Do 4pσ and 4dπ cross in CH⁶⁺?

An electron in ℝ³ has H = −½Δ − 6/r_A − 1/r_B in atomic units, with A and B fixed R apart. In ξ = (r_A+r_B)/R and η = (r_B−r_A)/R, the level 4pσ has axial angular momentum m = 0, 2 nodes in ξ and one node in η, and 4dπ has m = 1, one node in ξ and one node in η (the names are those of the united atom). Are their energies E(R) ever equal?

Bounds are rounded outwards (lower ones down, upper ones up). The column "apart by at least" and the percentage come from the printed bounds.

4pσ starts from charge 7's 4p as −49/32 − (49/80)R². 3sσ and 4pσ never cross, so at large R they end at −2 (n = 3 on A) and −9/8 (n = 4 on A), 4pσ with parabolic numbers n₁ = 2, n₂ = 1. There it is about −9/8 − 1/R + 1/R².
4dπ starts from charge 7's 4d as −49/32 − (7/160)R². 3pπ and 4dπ never cross, so at large R they end at −2 (n = 3 on A) and −9/8 (n = 4 on A), 4dπ with parabolic numbers n₁ = 1, n₂ = 1. There it is about −9/8 − 1/R.
These series put 4pσ lower at small R and 4dπ lower at large R.

With E = −2p²/R², 2r_Ar_B(H−E) is the sum of X = −∂(ξ²−1)∂ + m²/(ξ²−1) + p²(ξ²−1) − 7Rξ on ξ > 1 and Y = −∂(1−η²)∂ + m²/(1−η²) + p²(1−η²) − 5Rη on |η| < 1. 4pσ pairs X's third eigenvalue α with Y's second β, and 4dπ the second with the second. As α + β grows with p and vanishes at the level, a level is above a trial energy exactly when its α + β > 0 there. On Laguerre and Legendre series, X and Y are diagonal plus a sum of squares. Dropping the squares beyond a cut gives exact floors under α and β, and zeroing the coefficients beyond it gives ceilings.
At R = 0.6 and p = 0.529, 4pσ has α ≤ −2.68 and β ≤ 2.64, so α + β ≤ −0.04; 4dπ has α ≥ −6.16 and β ≥ 6.25, so α + β ≥ 0.09. So 4pσ < −2(0.529/0.6)² < 4dπ.
At R = 1 and p = 0.872, 4pσ has α ≥ −3.08 and β ≥ 3.15, so α + β ≥ 0.07; 4dπ has α ≤ −6.73 and β ≤ 6.65, so α + β ≤ −0.08. So 4dπ < −2(0.872/1)² < 4pσ.
Hence they cross between 0.6 and 1. At 1, cuts at N Laguerre and L Legendre terms give:
N | L | 4dπ | 4pσ | apart by at least | time
4 | 3 | [−1.67, −1.52] | [−1.66, −1.47] | overlap | 6 ms
5 | 5 | [−1.5329, −1.5325] | [−1.5109, −1.5094] | 0.0216 | 5 ms
5 | 7 | [−1.5326, −1.5325] | [−1.5096, −1.5095] | 0.0229 | 7 ms

Bisecting [0.6, 1], with cuts that enclose each level to 1/30 of their difference before rounding:
R | 4pσ | 4dπ | lower | N, L (each the larger of the two levels')
0.8 | [−1.53849, −1.53847] | [−1.53824, −1.53823] | 4pσ | 6, 6
0.9 | [−1.524, −1.523] | [−1.537, −1.535] | 4dπ | 5, 6
0.85 | [−1.5313, −1.5312] | [−1.5374, −1.5372] | 4dπ | 5, 6
0.82 | [−1.5356, −1.5355] | [−1.5379, −1.5378] | 4dπ | 5, 6
0.81 | [−1.5371, −1.5370] | [−1.5381, −1.5380] | 4dπ | 5, 6
0.805 | [−1.53777, −1.53775] | [−1.53816, −1.53814] | 4dπ | 6, 6
0.802 | [−1.538191, −1.538190] | [−1.538202, −1.538201] | 4dπ | 8, 7
A crossing lies in [0.8, 0.802], a range of 0.25%. The product RE falls as R grows, by the virial theorem, so the energy there is between 0.802×(−1.5382)/0.8 ≥ −1.5421 and 0.8×(−1.5384)/0.802 ≤ −1.5345, using long cuts for 4pσ's floor at 0.802 and its ceiling at 0.8.

There, uncertified, 4pσ has kinetic energy 1.42, ⟨ξ⟩ = 3.16 and ⟨η⟩ = −0.10 in its eigenfunctions of X and Y, and 4dπ has 1.52, 3.84 and −0.05, so the slopes differ by 0.10/0.800 ≈ 0.13.

Since RE falls, on a stretch [x, y] the difference 4pσ − 4dπ is at least (y × 4pσ's floor at y − x × 4dπ's ceiling at x)/y:
on [1.93, 2], (1.93×1.468 − 2×1.406)/2 ≥ 0.0106;
on [1.863, 1.93], (1.863×1.473 − 1.93×1.412)/1.93 ≥ 0.00986;
on [1.799, 1.863], (1.799×1.479 − 1.863×1.417)/1.863 ≥ 0.0111;
on [1.738, 1.799], (1.738×1.483 − 1.799×1.422)/1.799 ≥ 0.0107;
on [1.679, 1.738], (1.679×1.488 − 1.738×1.427)/1.738 ≥ 0.0104;
on [1.623, 1.679], (1.623×1.492 − 1.679×1.432)/1.679 ≥ 0.0102;
on [1.57, 1.623], (1.57×1.496 − 1.623×1.438)/1.623 ≥ 0.00914;
on [1, 1.007], (1×1.532 − 1.007×1.509)/1.007 ≥ 0.0123.
With 20 more such stretches, not shown, that excludes a crossing from 1 to 2.